Ground state of a quantum graph with one independent loop and three Dirichlet ends

The wires are AC, BE, EF, EG, EH, HI, JK, KO of length 1; AB, BD, HJ, HK, AO, JO of length 3. On each, the Hamiltonian is −d²/dx². At an end marked O, ψ = 0. At the vertices A to K, ψ is continuous and its outgoing slopes add up to zero. Bound the lowest level λ₁.

Bounds are rounded outwards (lower ones down, upper ones up), and the tabulated energies are rounded up. Gaps come from the printed bounds.

The total length is 26, and cutting AC, BD, EF, EG or HI would isolate a part from O, so rearrangement onto an interval with one free end gives λ₁ ≥ π²/2704 ≥ 0.00365.

The torsion function w solves −w″ = 1. Its vertex values, named after the vertices, obey Σ(own − neighbour's)/ℓ = Σℓ/2, summed over a vertex's wires, of lengths ℓ:

10A − 2B − 6C = 21
−2A + 10B − 2D − 6E = 21
−2A + 2C = 1
−2B + 2D = 9
−B + 4E − F − G − H = 2
−2E + 2F = 1
−2E + 2G = 1
−3E + 8H − 3I − J − K = 12
−2H + 2I = 1
−2H + 10J − 6K = 21
−2H − 6J + 14K = 15

So (A, B, C, D, E, F, G, H, I, J, K) = (7722, 11244, 7897, 12819, 10668, 10843, 10843, 9042, 9217, 4770, 3711)/350.

wire | ℓ | w, with x from the first end | maximum | ∫w | ∫w²
AB | 3 | 3861/175 + 1699x/350 − x²/2 | 32.13 at B | 83.53 | 2351.6
AC | 1 | 3861/175 + x − x²/2 | 22.56 at C | 22.40 | 501.6
BD | 3 | 5622/175 + 3x − x²/2 | 36.63 at D | 105.38 | 3706.8
BE | 1 | 5622/175 − 401x/350 − x²/2 | 32.13 at B | 31.39 | 985.3
EF | 1 | 762/25 + x − x²/2 | 30.98 at F | 30.81 | 949.5
EG | 1 | 762/25 + x − x²/2 | 30.98 at G | 30.81 | 949.5
EH | 1 | 762/25 − 1451x/350 − x²/2 | 762/25 at E | 28.24 | 799.3
HI | 1 | 4521/175 + x − x²/2 | 26.33 at I | 26.17 | 684.8
HJ | 3 | 4521/175 − 899x/350 − x²/2 | 25.83 at H | 61.44 | 1296.0
HK | 3 | 4521/175 − 626x/175 − x²/2 | 25.83 at H | 56.91 | 1137.8
JK | 1 | 477/35 − 442x/175 − x²/2 | 477/35 at J | 12.20 | 149.6
AO | 3 | 3861/175 − 2049x/350 − x²/2 | 22.06 at A | 35.34 | 538.4
JO | 3 | 477/35 − 213x/70 − x²/2 | 477/35 at J | 22.69 | 218.4
KO | 1 | 3711/350 − 1768x/175 − x²/2 | 10.60 at K | 5.38 | 38.4

For a positive function, the least value of −w″/w is a lower bound (Barta), so λ₁ ≥ 1/max w ≥ 0.02730. As a trial state, w gives λ₁ ≤ ∫w/∫w² ≈ 552.7/14307, at most 0.03864.

A bound on λ₂ comes from the trace of the Green function. Between vertices it is the inverse R of the conductance matrix, and 350R has the lower triangle

A: 744
B: 438 876
C: 744 438 1094
D: 438 876 438 1926
E: 336 672 336 672 784
F: 336 672 336 672 784 1134
G: 336 672 336 672 784 784 1134
H: 234 468 234 468 546 546 546 624
I: 234 468 234 468 546 546 546 624 974
J: 90 180 90 180 210 210 210 240 240 375
K: 72 144 72 144 168 168 168 192 192 195 261

Setting ψ = 0 at all vertices lowers no level, and reduces Σ1/λₙ by T = Σℓ(Rᵤᵤ + Rᵤᵥ + Rᵥᵥ)/3 = (6174 + 2582 + 11034 + 2332 + 2702 + 2702 + 1954 + 2222 + 3717 + 3231 + 831 + 2232 + 1125 + 261)/1050 = 6157/150. It leaves the lowest levels π²/9 and π²/9. So 1/λ₁ ≤ T + 9/π², or λ₁ ≥ 0.02383, and 1/λ₂ ≤ T + 18/π² − 1/0.03864, or λ₂ ≥ 0.0588.

The energy of w is 552.7/14307 ≈ 0.038631, and its variance is 26/14307 − 0.038631² ≈ 0.0003249. Temple's bound is 0.038631 − 0.0003249/(0.0588 − 0.038631), so λ₁ ≥ 0.02252, no better than Barta's 0.02730. Each further step solves −v″ = w and replaces w by v. The table gives its energy and variance, and Temple's bound both with λ₂ ≥ 0.0588 and with λ₂ ≥ 0.16, which an exact count of levels proves.

step | upper | variance | lower, with 0.0588 | with 0.16 | smaller gap/upper | time so far
1 | 0.038632 | 0.0003249 | 0.02252 | 0.03595 | 6.9% | <1 ms
2 | 0.037740 | 4.54×10⁻⁶ | 0.037524 | 0.037702 | 0.10% | 2 ms
3 | 0.03771365 | 1.62×10⁻⁷ | 0.0377059 | 0.0377123 | 0.0036% | 5 ms
4 | 0.037712575 | 7.12×10⁻⁹ | 0.037712237 | 0.037712516 | 0.00016% | 7 ms